¹²C in Elliott's model with Majorana exchange, spin–orbit coupling and pairing: Casimir bounds

¹²C is modelled as four protons and four neutrons in the p shell, a finite basis of three oscillator orbitals, outside ⁴He. In MeV,
H = −0.2 Q·Q − 0.2 M − 2 Σl·s − 0.2 P,
where Q = Σ √(16π/5) r²Y₂ is Elliott's quadrupole operator within the shell (oscillator length 1), M sums the exchange of positions over all pairs, Σl·s is the spin–orbit coupling, and P is isovector pairing, which has the eigenvalue 3 on one fully coherent L = S = 0 pair. Bound the ground-state energy E.

Bounds are rounded outwards (lower ones down, upper ones up). Gaps come from the printed numbers.

E is at least the sum of the terms' separate minima, which group theory bounds. Q·Q = 4C − 3L(L + 1) ≤ 4C, with the SU(3) Casimir C = λ² + μ² + λμ + 3λ + 3μ. The orbital symmetry is a Young diagram of 8 boxes, with at most four columns (for the four spin–isospin states). Its greatest C comes from giving its rows to orbitals (n_z, n_x, n_y) in an extreme order, with λ = Σ(n_z − n_x) and μ = Σ(n_x − n_y). For [4 4],
4·(1,0,0) + 4·(0,1,0) = (4, 4, 0), so (λ, μ) = (0, 4) and C = 28.
M is fixed by the diagram, as pairs in a row minus pairs in a column: 12 − 4 = 8.
The four diagrams are:
diagram | quanta | (λ, μ) | C | M | −0.8 C − 0.2 M
[4 4] | (4, 4, 0) | (0, 4) | 28 | 8 | −24
[4 3 1] | 4·(1,0,0) + 3·(0,1,0) + (0,0,1) = (4, 3, 1) | (1, 2) | 16 | 4 | −13.6
[4 2 2] | 4·(1,0,0) + 2·(0,1,0) + 2·(0,0,1) = (4, 2, 2) | (2, 0) | 10 | 2 | −8.4
[3 3 2] | 3·(1,0,0) + 3·(0,1,0) + 2·(0,0,1) = (3, 3, 2) | (0, 1) | 4 | 0 | −3.2

Next, l·s is 1/2 in p3/2 and −1 in p1/2. Filling in that order with protons and with neutrons, Σl·s ≤ 2·[4·(1/2)] = 4. The SO(5) quasi-spin Casimir gives P = (8 − v)(10 − v)/8 + [t(t + 1) − T(T + 1)]/2, when v nucleons of isospin t are unpaired. For T ≥ 0, its greatest values are 10 at (v, t, T) = (0, 0, 0), 7 at (0, 0, 2), 7 at (2, 1, 0), 6 at (2, 1, 1) and 5 at (2, 0, 1). Together, E ≥ −24 − 2·4 − 0.2·10 = −34 MeV.

The density-matrix conditions DQG (⟨O†O⟩ ≥ 0 for O quadratic in the nucleon operators) and T1, T2 (⟨O†O + OO†⟩ ≥ 0 for cubic O) treat the terms together. The caps Q·Q ≤ 112, M ≤ 8, Σl·s ≤ 4 and P ≤ 10 can be added to them. Gaps to the best upper bound are shares of the quadrupole energy's cap, 22.4 MeV, and the relaxations' means are uncertified.
method | bound | gap | ⟨Q·Q⟩ | ⟨M⟩ | ⟨Σl·s⟩ | ⟨P⟩ | time
separate minima | ≥ −34.00 | 33% | – | – | – | – | –
DQG | ≥ −27.11 | 1.7% | 106.51 | 7.58 | 1.17 | 9.73 | 30 ms
DQG, caps | ≥ −27.11 | 1.7% | 106.51 | 7.58 | 1.17 | 9.73 | 30 ms
DQG, T1, T2 | ≥ −26.77 | 0.22% | 105.85 | 7.54 | 1.20 | 8.41 | 90 ms
DQG, T1, T2, caps | ≥ −26.77 | 0.22% | 105.85 | 7.54 | 1.20 | 8.41 | 90 ms
Hartree–Fock | ≤ −21.53 | – | 82.21 | 7.36 | 1.21 | 6.00 | 60 ms
diagonalization | ≤ −26.72 | – | 105.90 | 7.54 | 1.18 | 8.37 | 10 ms

With T1 and T2, the caps add nothing to these digits. In the best trial state, the terms fall short of their caps by 0.2·(112 − 105.90) ≈ 1.22 MeV (Q·Q), 0.2·(8 − 7.54) ≈ 0.09 MeV (M), 2·(4 − 1.18) ≈ 5.64 MeV (Σl·s) and 0.2·(10 − 8.37) ≈ 0.33 MeV (P). In all, −26.77 ≤ E ≤ −26.72 MeV, with the lower bound from the row for DQG, T1 and T2, whose own certificate isn't printed. Any other diagram raises the separate minima by at least 10.4, and E is at most 7.28 above them, so the ground state has weight at least 1 − 7.28/10.4 ≥ 0.30 in [4 4].